Cutting a C₁₄H₁₄ hydrocarbon with one hexagon into fragments: lower bounds in the Hubbard model

The molecule is C₁₄H₁₄, with the SMILES C=CC(=C)C(=C)C(=C)c1ccccc1. Its 14 carbons, numbered in that order, have one π orbital each, and the 14 bonds are 1–2–3–4, 5–6, 7–8, 9–10–11–12–13–14, 3–5, 5–7, 7–9 and 9–14. The Hamiltonian is H = −t Σ hᵢⱼ + U Σ nᵢ↑nᵢ↓, where hᵢⱼ = Σσ (c†ᵢσ cⱼσ + h.c.) hops along a bond. Here t = 1 and U = 4, so energies are in units of t.

We bound E₀, the lowest energy of this finite lattice model with 14 π electrons, using interacting pieces of at most six atoms.

Bounds are rounded outwards (lower ones down, upper ones up). Gaps and percentages come from the printed numbers.

From above, the best determinant found, which breaks spin symmetry with |n↑ − n↓| up to 0.88, gives −6.481 and a matrix-product state of bond dimension 200 gives E₀ ≤ −8.137, with a hopping energy of −13.8. For a lower bound, put xᵢ = nᵢ − 1 and qᵢ = xᵢ²/2. Since Σxᵢ = 0, the on-site terms equal 4Σqᵢ. If H is cut into pieces, E₀ is at least the sum of their lowest eigenvalues, each taken over all electron numbers N and spins S (Anderson's bound).

Start with the hexagons with linking pieces. A linking piece is a bond that those rings miss, with its neighbours if that makes at most six. Each term is shared equally among those of the five pieces that contain it.

piece | how many | N, S | energy ≥
−h₁₂ − (1/2)(h₂₃ + h₃₄) − (1/3)h₃₅ + 4q₁ + 2(q₂ + q₄) + (4/3)q₃ + q₅ | 1 | 5, 1/2 | −1.7062
−(1/2)(h₂₃ + h₃₄ + h₅₆) − (1/3)(h₃₅ + h₅₇) + 2(q₂ + q₄ + q₆) + (4/3)(q₃ + q₇) + q₅ | 1 | 6, 0 | −1.3829
−(1/3)(h₃₅ + h₅₇) − (1/2)(h₅₆ + h₇₈ + h₇₉) + (4/3)(q₃ + q₇ + q₉) + q₅ + 2(q₆ + q₈) | 1 | 6, 0 | −1.4348
−(1/3)h₅₇ − (1/2)(h₇₈ + h₇₉ + h₉,₁₀ + h₉,₁₄) + q₅ + (4/3)(q₇ + q₉) + 2(q₈ + q₁₀ + q₁₄) | 1 | 6, 0 | −1.4613
−(1/2)(h₉,₁₀ + h₉,₁₄) − (h₁₀,₁₁ + h₁₁,₁₂ + h₁₂,₁₃ + h₁₃,₁₄) + (4/3)q₉ + 2(q₁₀ + q₁₄) + 4(q₁₁ + q₁₂ + q₁₃) | 1 | 6, 0 | −3.4138

So E₀ ≥ −1.7062 − 1.3829 − 1.4348 − 1.4613 − 3.4138 = −9.3990. The pieces' ground states disagree: ⟨h₂₃⟩ is 0.52 in {1, 2, 3, 4, 5} but 1.08 in {2, 3, 4, 5, 6, 7} (the symmetry-averaged trial state has 0.66), and ⟨q₇⟩ is 0.046 in {2, 3, 4, 5, 6, 7} but 0.143 in {3, 5, 6, 7, 8, 9} (the trial state has 0.117). Moving a little of a term to the piece where it contributes the higher energy raises the sum.

The next table tunes the shares, then adds a free-electron piece that spans the whole graph (its minimum is −Σ|one-electron levels|), and then lets overlapping pieces trade terms Sᵢ·Sⱼ, xᵢxⱼ and longer hops that cancel in the sum. A piece that lies inside a larger one is dropped.

pieces | how many | atoms in each | equal | tuned | free piece | trades | gap/hopping energy | seconds
bonds | 14 | 2 | −17.480 | −17.305 | −13.794 | −13.794 | 41% | 1.0
stars (an atom and its neighbours) | 10 | 3–4 | −10.478 | −9.111 | −9.111 | −9.053 | 6.6% | 1.8
connected triples | 18 | 3 | −11.682 | −10.460 | −10.375 | −10.346 | 16% | 4.6
hexagons with linking pieces | 5 | 5–6 | −9.399 | −8.458 | −8.458 | −8.387 | 1.8% | 18
connected sets of four | 26 | 4 | −11.587 | −8.906 | −8.906 | −8.745 | 4.4% | 13
bonds with all their neighbours | 10 | 4–6 | −10.166 | −8.721 | −8.721 | −8.570 | 3.1% | 25

For the hexagons with linking pieces, the three steps remove 75%, 0% and 6% of the equal shares' gap.

Here is a whole certificate on the hexagons with linking pieces, with the shares from the column “tuned” rounded. A piece's slack is its mean in the trial state less its bound.

piece | copies | N, S | energy ≥ | slack
−h₁₂ − 0.9h₂₃ − 0.75h₃₄ − 0.35h₃₅ + 4q₁ + 3.95q₂ + 2.85q₃ + 3q₄ − 0.05q₅ | 1 | 5, 1/2 | −1.854 | 0.013
−0.1h₂₃ − 0.25h₃₄ − 0.45h₃₅ − 0.55h₅₆ − 0.3h₅₇ + 0.05q₂ + 1.1q₃ + q₄ + 2.35q₅ + 2.25q₆ − 0.1q₇ | 1 | 6, 0 | −0.946 | 0.045
−0.2h₃₅ − 0.45h₅₆ − 0.3h₅₇ − 0.15h₇₈ − 0.1h₇₉ + 0.05q₃ + 1.8q₅ + 1.75q₆ + 0.75q₇ + 0.45q₈ − 0.05q₉ | 1 | 6, 0 | −0.698 | 0.030
−0.4h₅₇ − 0.85h₇₈ − 0.9h₇₉ − 0.5(h₉,₁₀ + h₉,₁₄) − 0.1q₅ + 3.35q₇ + 3.55q₈ + 3.75q₉ + 0.2(q₁₀ + q₁₄) | 1 | 6, 0 | −1.871 | 0.159
−0.5(h₉,₁₀ + h₉,₁₄) − (h₁₀,₁₁ + h₁₁,₁₂ + h₁₂,₁₃ + h₁₃,₁₄) + 0.3q₉ + 3.8(q₁₀ + q₁₄) + 4(q₁₁ + q₁₂ + q₁₃) | 1 | 6, 0 | −3.101 | 0.085

So E₀ ≥ −1.854 − 0.946 − 0.698 − 1.871 − 3.101 = −8.470. The slacks add up to 0.332, which is this certificate's gap up to rounding, and 48% of that lies in the piece on {5, 7, 8, 9, 10, 14}. The best entry in the table of all the cuts gives −8.387 ≤ E₀ ≤ −8.137.